Do the charges −1, −1.2 and 1.1 bind at masses 1, 1/2 and 1?

In the 3D continuum (ħ = 1), three particles with masses 1, 1/2 and 1 and charges −1, −1.2 and 1.1 have
H = p₁²/2 + p₂² + p₃²/2 + 1.2/r₁₂ − 1.1/r₁₃ − 1.32/r₂₃.
E is the bottom of the spectrum at zero total momentum, with no exchange symmetry imposed.

Final and intermediate bounds are rounded outwards (lower ones down, upper ones up), with their coefficients rounded in the safe direction. Percentages come from the printed numbers.

1. The threshold. The atom 13 has reduced mass 1/2 and energy −0.3025 and the atom 23 has reduced mass 1/3 and energy −0.2904, so binding means E < −0.3025. Far away, particle 2 feels −0.12/r, which guarantees some binding but not how much.

2. One exponential. Any state's mean energy bounds E from above. Put r₁₂ = x + y, r₁₃ = x + z, r₂₃ = y + z, with volume r₁₂r₁₃r₂₃ dx dy dz. For the weight exp(−αx − βy − γz), let Π = αβγ. In units of 1/Π³, the overlap (the integral of 1) is 2(α + β + γ)(αβ + αγ + βγ) − 4Π, and the integral of 1/r₁₂ is 2α²β² + (α + β + γ)Π. By parts, ψ = e^(−F) has ⟨p²⟩ = ⟨∇²F⟩/2. Between two exponentials with exponents a, b and a′, b′ at a particle, its p² gives (a + b)(a′ + b′) − (ab′ + a′b)(1 − cos θ), with θ the angle there, and the integral of 1 − cos θ₁ is 4α²(β + γ). Take ψ = exp(−7r₁₃/2 − r₂₃/2).
ψ² has (α, β, γ) = (7, 1, 8), Π = 56 and overlap 2·16·71 − 4·56 = 2048. 1/r₁₂ gives 2·7² + 896 = 994, 1/r₁₃ gives 2·56² + 896 = 7168 and 1/r₂₃ gives 2·8² + 896 = 1024.
Then p₁² gives (7/2)·7168 = 25088, p₂² gives (1/2)·1024 = 512 and p₃² gives (7/2)·7168 + (1/2)·1024 = 25600. The kinetic energy is (1/2)·25088 + 512 + (1/2)·25600 = 25856 and the net attraction is −1.2·994 + 1.1·7168 + 1.32·1024 = 8043.68.
Multiplying the exponents by λ gives ⟨H⟩ ≤ 12.625λ² − 3.92757λ. At λ ≈ 0.1555, E ≤ −3.92757²/(4·12.625) ≤ −0.30546. That is 0.98% below −0.3025.

3. Two exponentials. Take ψ = φ + 0.9χ, with φ = exp(−10r₁₃ − 2r₂₃) and χ = exp(r₁₂ − 5r₁₃ − 9r₂₃).
φ² has (α, β, γ) = (20, 4, 24), Π = 1920 and overlap 2·48·656 − 4·1920 = 55296. 1/r₁₂ gives 2·80² + 92160 = 104960, 1/r₁₃ gives 2·480² + 92160 = 552960 and 1/r₂₃ gives 2·96² + 92160 = 110592.
Then p₁² gives 10·552960 = 5529600, p₂² gives 2·110592 = 221184 and p₃² gives 10·552960 + 2·110592 = 5750784. The kinetic energy is (1/2)·5529600 + 221184 + (1/2)·5750784 = 5861376 and the net attraction is −1.2·104960 + 1.1·552960 + 1.32·110592 = 628285.44.
φχ has (α, β, γ) = (14, 10, 26), Π = 3640 and overlap 2·50·764 − 4·3640 = 61840. 1/r₁₂ gives 2·140² + 182000 = 221200, 1/r₁₃ gives 2·364² + 182000 = 446992 and 1/r₂₃ gives 2·260² + 182000 = 317200. The three 1 − cos θ give 28224, 16000 and 64896.
Then p₁² gives 40·61840 + 10·28224 = 2755840, p₂² gives 16·61840 + 2·16000 = 1021440 and p₃² gives 168·61840 − 100·64896 = 3899520. The kinetic energy is (1/2)·2755840 + 1021440 + (1/2)·3899520 = 4349120 and the net attraction is −1.2·221200 + 1.1·446992 + 1.32·317200 = 644955.2.
χ² has (α, β, γ) = (8, 16, 28), Π = 3584 and overlap 2·52·800 − 4·3584 = 68864. 1/r₁₂ gives 2·128² + 186368 = 219136, 1/r₁₃ gives 2·224² + 186368 = 286720 and 1/r₂₃ gives 2·448² + 186368 = 587776.
Then p₁² gives −219136 + 5·286720 = 1214464, p₂² gives −219136 + 9·587776 = 5070848 and p₃² gives 5·286720 + 9·587776 = 6723584. The kinetic energy is (1/2)·1214464 + 5070848 + (1/2)·6723584 = 9039872 and the net attraction is −1.2·219136 + 1.1·286720 + 1.32·587776 = 828293.12.
Relative to φ², the other two have the weights 1.8·(48/91)³ ≈ 0.2641630 and 0.81·(15/28)³ ≈ 0.1245331. The sums are about 80207.7 for the norm, 8136020 for the kinetic energy and 901809 for the attraction.
Multiplying the exponents by λ gives ⟨H⟩ ≤ 101.437λ² − 11.2434λ. At λ ≈ 0.05542, E ≤ −11.2434²/(4·101.437) ≤ −0.31155.

Result: E ≤ −0.31155. The system is bound by at least 0.31155 − 0.3025 = 0.00905, or about 3.0% of the atom's binding energy. A large basis gives −0.31567 (uncertified), so the proof finds about 69% of the binding.
Step 3's state has ⟨1/r₁₂⟩ ≤ 0.132, ⟨1/r₁₃⟩ ≈ 0.488 and ⟨1/r₂₃⟩ ≈ 0.185. So it stays below −0.3025 while the coefficient of 1/r₁₂ is under 1.2 + 0.00905/0.132 ≥ 1.268.

Second case. Three particles with masses 1, 1/2 and 1 and charges −1, −0.95 and 1.2 have
H = p₁²/2 + p₂² + p₃²/2 + 0.95/r₁₂ − 1.2/r₁₃ − 1.14/r₂₃.

1. The threshold. The atom 13 has reduced mass 1/2 and energy −0.36 and the atom 23 has reduced mass 1/3 and energy −0.2166, so binding means E < −0.36. Far away, particle 2 feels −0.19/r, which guarantees some binding but not how much.

2. One exponential. Take ψ = exp(−3r₁₃ − r₂₃/2).
ψ² has (α, β, γ) = (6, 1, 7), Π = 42 and overlap 2·14·55 − 4·42 = 1372. 1/r₁₂ gives 2·6² + 588 = 660, 1/r₁₃ gives 2·42² + 588 = 4116 and 1/r₂₃ gives 2·7² + 588 = 686.
Then p₁² gives 3·4116 = 12348, p₂² gives (1/2)·686 = 343 and p₃² gives 3·4116 + (1/2)·686 = 12691. The kinetic energy is (1/2)·12348 + 343 + (1/2)·12691 = 25725/2 and the net attraction is −0.95·660 + 1.2·4116 + 1.14·686 = 5094.24.
Multiplying the exponents by λ gives ⟨H⟩ ≤ 9.375λ² − 3.71300λ. At λ ≈ 0.1980, E ≤ −3.71300²/(4·9.375) ≤ −0.36763. That is 2.1% below −0.36.

3. Two exponentials. Take ψ = φ + 0.8χ, with φ = exp(−r₁₂ − 12r₁₃ − r₂₃) and χ = exp(3r₁₂ − 10r₁₃ − 10r₂₃).
φ² has (α, β, γ) = (26, 4, 26), Π = 2704 and overlap 2·56·884 − 4·2704 = 88192. 1/r₁₂ gives 2·104² + 151424 = 173056, 1/r₁₃ gives 2·676² + 151424 = 1065376 and 1/r₂₃ gives 2·104² + 151424 = 173056.
Then p₁² gives 173056 + 12·1065376 = 12957568, p₂² gives 173056 + 173056 = 346112 and p₃² gives 12·1065376 + 173056 = 12957568. The kinetic energy is (1/2)·12957568 + 346112 + (1/2)·12957568 = 13303680 and the net attraction is −0.95·173056 + 1.2·1065376 + 1.14·173056 = 1311331.84.
φχ has (α, β, γ) = (20, 9, 33), Π = 5940 and overlap 2·62·1137 − 4·5940 = 117228. 1/r₁₂ gives 2·180² + 368280 = 433080, 1/r₁₃ gives 2·660² + 368280 = 1239480 and 1/r₂₃ gives 2·297² + 368280 = 544698. The three 1 − cos θ give 67200, 17172 and 126324.
Then p₁² gives 91·117228 + 26·67200 = 12414948, p₂² gives 14·117228 − 7·17172 = 1520988 and p₃² gives 260·117228 − 130·126324 = 14057160. The kinetic energy is (1/2)·12414948 + 1520988 + (1/2)·14057160 = 14757042 and the net attraction is −0.95·433080 + 1.2·1239480 + 1.14·544698 = 1696905.72.
χ² has (α, β, γ) = (14, 14, 40), Π = 7840 and overlap 2·68·1316 − 4·7840 = 147616. 1/r₁₂ gives 2·196² + 533120 = 609952, 1/r₁₃ gives 2·560² + 533120 = 1160320 and 1/r₂₃ gives 2·560² + 533120 = 1160320.
Then p₁² gives −3·609952 + 10·1160320 = 9773344, p₂² gives −3·609952 + 10·1160320 = 9773344 and p₃² gives 10·1160320 + 10·1160320 = 23206400. The kinetic energy is (1/2)·9773344 + 9773344 + (1/2)·23206400 = 26263216 and the net attraction is −0.95·609952 + 1.2·1160320 + 1.14·1160320 = 2135694.4.
Relative to φ², the other two have the weights 1.6·(676/1485)³ ≈ 0.1509318 and 0.64·(169/490)³ ≈ 0.02625741. The sums are about 109761.4 for the norm, 16220590 for the kinetic energy and 1623527 for the attraction.
Multiplying the exponents by λ gives ⟨H⟩ ≤ 147.781λ² − 14.7914λ. At λ ≈ 0.05004, E ≤ −14.7914²/(4·147.781) ≤ −0.37011.

Result: E ≤ −0.37011. The system is bound by at least 0.37011 − 0.36 = 0.01011, or about 2.8% of the atom's binding energy. A large basis gives −0.37190 (uncertified), so the proof finds about 85% of the binding.
Step 3's state has ⟨1/r₁₂⟩ ≤ 0.117, ⟨1/r₁₃⟩ ≈ 0.585 and ⟨1/r₂₃⟩ ≈ 0.130. So it stays below −0.36 while the coefficient of 1/r₁₂ is under 0.95 + 0.01011/0.117 ≥ 1.036.